Temple's bound for HeH₇⁸⁺ as a piece of the diamond lattice

Nuclei 1–8, of charges 1, 2, 1, 1, 1, 1, 1, 1, are fixed at (0,2,2), (1,1,1), (1,3,3), (2,0,2), (2,2,0), (3,1,3), (3,3,1) and (4,4,0), in units of 1/√3. An electron in ℝ³, at distances r₁, …, r₈ from them, has H = −½Δ − 1/r₁ − 2/r₂ − 1/r₃ − … − 1/r₈ in atomic units. We enclose its ground energy E from a trial function's mean ⟨H⟩ and variance σ².

Bounds are rounded outwards (lower ones down, upper ones up), and gaps come from the printed numbers. Each basis's ⟨H⟩ and Eckart's numerator are rounded up, and ρ and Eckart's denominator down.

The point group Cs makes the sites within {1,4} and {3,6} equivalent. The distances, which the sums use unrounded, are
site | to 1 | to 2 | to 3 | to 4 | to 5 | to 6 | to 7 | to 8 | others' charge/distance, summed | ⟨H⟩ in its 1s orbital
1 | 0 | 1 | 1 | 1.63 | 1.63 | 1.91 | 1.91 | 2.83 | 5.62 | −5.12
2 | 1 | 0 | 1.63 | 1 | 1 | 1.63 | 1.63 | 2.52 | 5.23 | −7.06
3 | 1 | 1.63 | 0 | 1.91 | 1.91 | 1.63 | 1.63 | 2.52 | 4.89 | −4.80
5 | 1.63 | 1 | 1.91 | 1.63 | 0 | 1.91 | 1 | 1.63 | 5.88 | −5.32
7 | 1.91 | 1.63 | 1.63 | 1.91 | 1 | 1.63 | 0 | 1 | 5.49 | −5.14
8 | 2.83 | 2.52 | 2.52 | 2.83 | 1.63 | 2.52 | 1 | 0 | 3.91 | −4.03

The ground state has no node, so the group leaves it unchanged, and all trial functions below are invariant too. If ρ is at most the next level of that symmetry, then ⟨(H−E)(H−ρ)⟩ ≥ 0, so E ≥ ⟨H⟩ − σ²/(ρ − ⟨H⟩) once ⟨H⟩ < ρ. Birman–Schwinger with N Sturmian shells on each of the 8 sites and a bounded tail certifies these floors under the first three such levels:
N | lowest | second | third | time
2 | −9.66 | −7.44 | −7.25 | 60 ms
4 | −7.63 | −5.74 | −5.44 | 80 ms
6 | −7.44 | −5.59 | −5.31 | 0.2 s
8 | −7.40 | −5.56 | −5.29 | 1.2 s
9 | −7.392 | −5.552 | −5.279 | 2.4 s
So take ρ = −5.56.

As a first trial function u, add up
2e^(−4rᵢ²) for i = 1,4;
3e^(−0.5r₂²) + 10e^(−4r₂²);
2e^(−4r₅²);
e^(−0.5r₇²) + e^(−4r₇²).
With T = −½Δ and V = T − H, normalized u has ⟨T⟩ = 1.67, ⟨V⟩ = 8.66, ‖Tu‖² = 10.55, 2⟨Tu,Vu⟩ = 44.08 and ⟨V²⟩ = 88.15. So ⟨H⟩ is in [−6.99, −6.98] and σ² = ‖Hu‖² − ⟨H⟩² ≈ 10.55 − 44.08 + 88.15 − 48.82, from unrounded integrals, is at most 5.80, which gives E ≥ −6.99 − 5.80/1.42 ≥ −11.1.

Now give each site Gaussians with exponents 0.1×2.5ʲ, j = 0–31 for s, 1–10 for p, 1–6 for d and 2–4 for f, and keep their combinations of that symmetry; the interval integrals take 84 s. Temple uses the Ritz vector, and Lehmann's bound is Temple's maximized over the basis, which grows in j or in angular momentum, whichever gives the smaller σ². The split is the percentage of σ² within 0.06 of a site, from 0.06 to 0.6, and beyond 0.6 (uncertified).
basis | size | ⟨H⟩ | σ² ≤ | split | Temple | Lehmann | its gap/(−E)
s, j≤3 | 24 | −7.114 | 5.10 | 37/51/12 | −10.40 | −9.35 | 30%
s, j≤6 | 42 | −7.276 | 3.46 | 76/16/8 | −9.30 | −8.55 | 17%
s, j≤10 | 66 | −7.281 | 1.07 | 56/20/24 | −7.91 | −7.83 | 7.4%
s, j≤15 | 96 | −7.281 | 0.537 | 12/40/48 | −7.60 | −7.54 | 3.5%
sp, j≤15 | 236 | −7.3712 | 0.0709 | 81/7/12 | −7.411 | −7.407 | 0.49%
sp, j≤20 | 266 | −7.37126 | 0.0195 | 32/25/43 | −7.3821 | −7.3805 | 0.13%
spd, j≤20 | 398 | −7.37226 | 0.00651 | 90/7/3 | −7.3759 | −7.3757 | 0.047%
spd, j≤25 | 428 | −7.372266 | 0.00127 | 50/35/15 | −7.37297 | −7.37288 | 0.0083%
spdf, j≤25 | 518 | −7.372281 | 0.000708 | 85/10/5 | −7.37268 | −7.37266 | 0.0051%
spdf, j≤31 | 554 | −7.3722811 | 0.000156 | 29/48/23 | −7.372368 | −7.372361 | 0.0011%
In the last row Temple's bound is 0.000156/1.81 ≈ 8.6×10⁻⁵ under ⟨H⟩, and beats the Sturmian floor −7.392.

Raising the top exponent from 9.1×10⁶ to 8.9×10⁸ divides σ² by 5.1 and lifts Temple's bound by 0.0029, while the unrounded ⟨H⟩ moves by less than 10⁻⁹. A missing cusp costs variance in proportion to (charge × ψ)² at the site. The best ψ has |ψ| = 0.36 at {1,4}, |ψ| = 1.5 at {2}, |ψ| = 0.14 at {3,6}, |ψ| = 0.41 at {5}, |ψ| = 0.19 at {7} and |ψ| = 0.025 at {8}, which, counting every site, predicts shares of 3%, 95%, <1%, 2%, <1% and <1%; within 0.06 of the sites, the row spd, j≤20 has 3%, 94%, <1%, 2%, <1% and <1%. In the row s, j≤6, Lehmann's vector cuts Temple's error, measured from −7.3722811, 1.6-fold although only 74% of it is the wanted state; 19% is the last row's second Ritz state, at −5.54.

Leaving out some of the 554 functions moves the two unrounded bounds as follows:
left out | ⟨H⟩ rises by | Lehmann falls by
j>10 | 2.2×10⁻⁵ | 0.13
exponents up to 0.25 | 4.1×10⁻⁷ | 3.7×10⁻⁶
p | 0.0013 | 0.018
d | 0.00010 | 0.0012
f | 1.5×10⁻⁵ | 0.00022
those on {1,4} | 0.0053 | 0.045
those on {2} | 0.10 | 0.11
those on {3,6} | 0.00093 | 0.0066
those on {5} | 0.0028 | 0.014
those on {7} | 0.00073 | 0.0013
those on {8} | 1.2×10⁻⁵ | 0.00011

The second level's floor from N = 2, −7.44, is under E itself and can't serve as ρ. With ρ = −5.74 from N = 4, Temple's last gap would be 9.6×10⁻⁵ in place of 8.6×10⁻⁵. Lehmann's method with two levels under ρ = −5.28 gives E ≥ −7.372350. Its floor for the second level of this symmetry, with the second Ritz value, puts that level in [−5.53899, −5.53867], which is [1.83329, 1.83368] above E. By Eckart's inequality, at most (⟨H⟩ − E)/(ρ − E) ≤ 6.9×10⁻⁵/1.81 ≤ 3.9×10⁻⁵ of the last Ritz vector's squared norm lies outside the true state. Altogether −7.37235 ≤ E ≤ −7.3722811.